Spin conditions in density-matrix bounds: PH, (4e, 4o)

The bond length is set to 1.44 Å. H is the Coulomb Hamiltonian of 4 electrons in the 4 natural orbitals of a CASSCF/cc-pVDZ solution, averaged equally over ³A₂ and ¹A₁, with 6 inner orbitals (4 a₁, 1 b₁, 1 b₂) kept full. This finite model is defined by its integrals in double precision, and its lower bounds say nothing about the continuum.

Orbitals (C2v labels; main atomic weights):
1 (a₁): σ; P 3p 50%, H 1s 47%
2 (b₁), 3 (b₂): P 3pπ
4 (a₁): σ*; H 1s 48%, P 3p 42%

The determinant Φ with occupations |2110⟩ and unpaired spins up lies at −341.2795 hartree. E is H's lowest triplet eigenvalue, in millihartree (mEh) from there, and −E will be called the correlation energy. How much does each way of imposing the spin tighten the lower bound, and can the bounds order the triplet and the singlet of this H?

Energy bounds are rounded outwards (lower ones down, upper ones up). The gaps and percentages that follow come from the printed numbers, and are rounded up where marked ≤.

⟨H⟩ is linear in the one- and two-electron density matrices (the moments), so its minimum under conditions that every state obeys is a lower bound, here certified in interval arithmetic. The minimizing moments are called the optimum. With annihilators a, occupations n = a†a and their total N, ⟨B†B⟩ ≥ 0 for any linear combination B of monomials aa (D), a†a† (Q) or a†a (G). For aaa (T1) or a†aa (T2), the three-electron terms cancel in ⟨B†B + BB†⟩ ≥ 0. T2′ is ⟨B†B + CC†⟩ ≥ 0, where C is of type a†aa and B adds single annihilators to it.

Full CI (5 ³A₂ functions) gives a state Ψ with the leading weights |2110⟩ 0.984, |0112⟩ 0.012, |1111⟩ 0.0033 and occupations 1.972, 1.000, 1.000, 0.028. Ψ proves E ≤ −17.363 and is numerically exact, so a lower bound's gap to that is its own slack. The lowest singlet (¹A₁, led by |2200⟩ 0.494, |2020⟩ 0.494) is at most 30.984 and the lowest quintet (⁵A₂, led by |1111⟩ 1.00) is at most 429.9.

With only ⟨X(N − 4)⟩ = 0, for X = 1 or a†a, every spin is admitted. ⟨X(S_z − 1)⟩ = 0 admits every S ≥ 1. ⟨S²⟩ = 2 on spin-averaged moments admits mixtures, such as 2/3 singlet and 1/3 quintet (2/3×0 + 1/3×6 = 2). Those trial states give 2/3×30.984 + 1/3×429.9 ≈ 164.0, which is above E, so this mixture does no harm. One can also fix ⟨S²⟩ together with any S_z of the triplet. In the top component, S_z = 1, which is Ψ's and has 3 ↑ and 1 ↓ electrons, ⟨S₋S₊⟩ = 2 − 1×2 = 0, so ⟨XS₊⟩ = 0 as well.

Lower bounds on E, with gaps over the correlation energy:
imposed | moments | DQG | DQG+T1 | DQG+T1+T2′ | seconds | ⟨S²⟩ at DQG
no spin | 35 | −18.307 (5.4%) | −17.458 (0.55%) | −17.364 (≤ 0.0058%) | 0.08/0.09/0.1 | 2.04
S², averaged | 35 | −17.892 (3.0%) | −17.364 (≤ 0.0058%) | −17.364 (≤ 0.0058%) | 0.05/0.05/0.09 | 2.00
S_z = 1 alone | 70 | −17.364 (≤ 0.0058%) | −17.364 (≤ 0.0058%) | −17.364 (≤ 0.0058%) | 0.08/0.1/0.2 | 2.00
S², S_z = 0 | 70 | −17.460 (0.56%) | −17.364 (≤ 0.0058%) | −17.364 (≤ 0.0058%) | 0.1/0.1/0.3 | 2.00
S², S_z = 1, S₊ | 70 | −17.364 (≤ 0.0058%) | −17.364 (≤ 0.0058%) | −17.364 (≤ 0.0058%) | 0.08/0.1/0.2 | 2.00

The top component closes 99.8% of the averaged DQG gap.

With averaged moments, the DQG optimum violates T1, for example on orbitals 1 [σ], 2 [P 3pπ] and 4 [σ*]. Take B₁ = a₄↓a₄↑a₂↑ and B₂ = a₄↑a₂↓a₁↑ (braces are anticommutators).
rounded mean of | averaged Ψ | DQG
{B₁†, B₁} = n₂↑n₄↑n₄↓ + (1−n₂↑)(1−n₄↑)(1−n₄↓) = 1 − n₂↑ − n₄↑ − n₄↓ + n₂↑n₄↑ + n₂↑n₄↓ + n₄↑n₄↓ | 0.4983 | 0.4997
{B₂†, B₂} = n₁↑n₂↓n₄↑ + (1−n₁↑)(1−n₂↓)(1−n₄↑) | 0.0017 | 0.0001
{B₁†, B₂} = −[n₄↑ + (1−n₄↑)]a†₂↑a†₄↓a₂↓a₁↑ = −a†₂↑a†₄↓a₂↓a₁↑ | 0.0212 | 0.0276
In the last column the cross term's size exceeds the Cauchy–Schwarz limit √(0.4997×0.0001) = 0.0071. For B = B₁ − 12B₂, ⟨B†B + BB†⟩ = 0.4997 + 144×0.0001 − 24×0.0276 = −0.1483, against 0.2343 in the averaged Ψ.

With averaged moments, the DQG optimum violates T2, for example on orbitals 1 [σ], 2 [P 3pπ] and 4 [σ*]. Take B₁ = a†₄↓a₂↑a₁↓ and B₂ = a†₄↓a₄↑a₂↓.
rounded mean of | averaged Ψ | DQG
{B₁†, B₁} = n₁↓n₂↑(1−n₄↓) + (1−n₁↓)(1−n₂↑)n₄↓ = n₄↓ + n₁↓n₂↑ − n₁↓n₄↓ − n₂↑n₄↓ | 0.4989 | 0.5006
{B₂†, B₂} = n₂↓n₄↑(1−n₄↓) + (1−n₂↓)(1−n₄↑)n₄↓ | 0.0022 | −0.0005
{B₁†, B₂} = [(1−n₄↓) + n₄↓]a†₁↓a†₂↑a₄↑a₂↓ = a†₁↓a†₂↑a₄↑a₂↓ | −0.0212 | −0.0276
The last column's −0.0005 for B₂ is already impossible, and the cross term makes it worse. For B = B₁ + 11B₂, ⟨B†B + BB†⟩ = 0.5006 − 121×0.0005 − 22×0.0276 = −0.1671, against 0.2987 in the averaged Ψ.

The singlet is bounded with averaged moments and ⟨S²⟩ = 0. With the top component's bounds and the two trial energies, that encloses its height above the triplet.
conditions | singlet ≥ | at least | at most
DQG | 30.983 | 30.983 − (−17.363) = 48.346 | 30.984 − (−17.364) = 48.348
DQG+T1 | 30.983 | 30.983 − (−17.363) = 48.346 | 30.984 − (−17.364) = 48.348
DQG+T1+T2′ | 30.983 | 30.983 − (−17.363) = 48.346 | 30.984 − (−17.364) = 48.348
DQG proves that the triplet is the lower of the two in these orbitals, and the last rung pins the splitting to a width of 0.002, or 0.0041% of the trial energies' difference.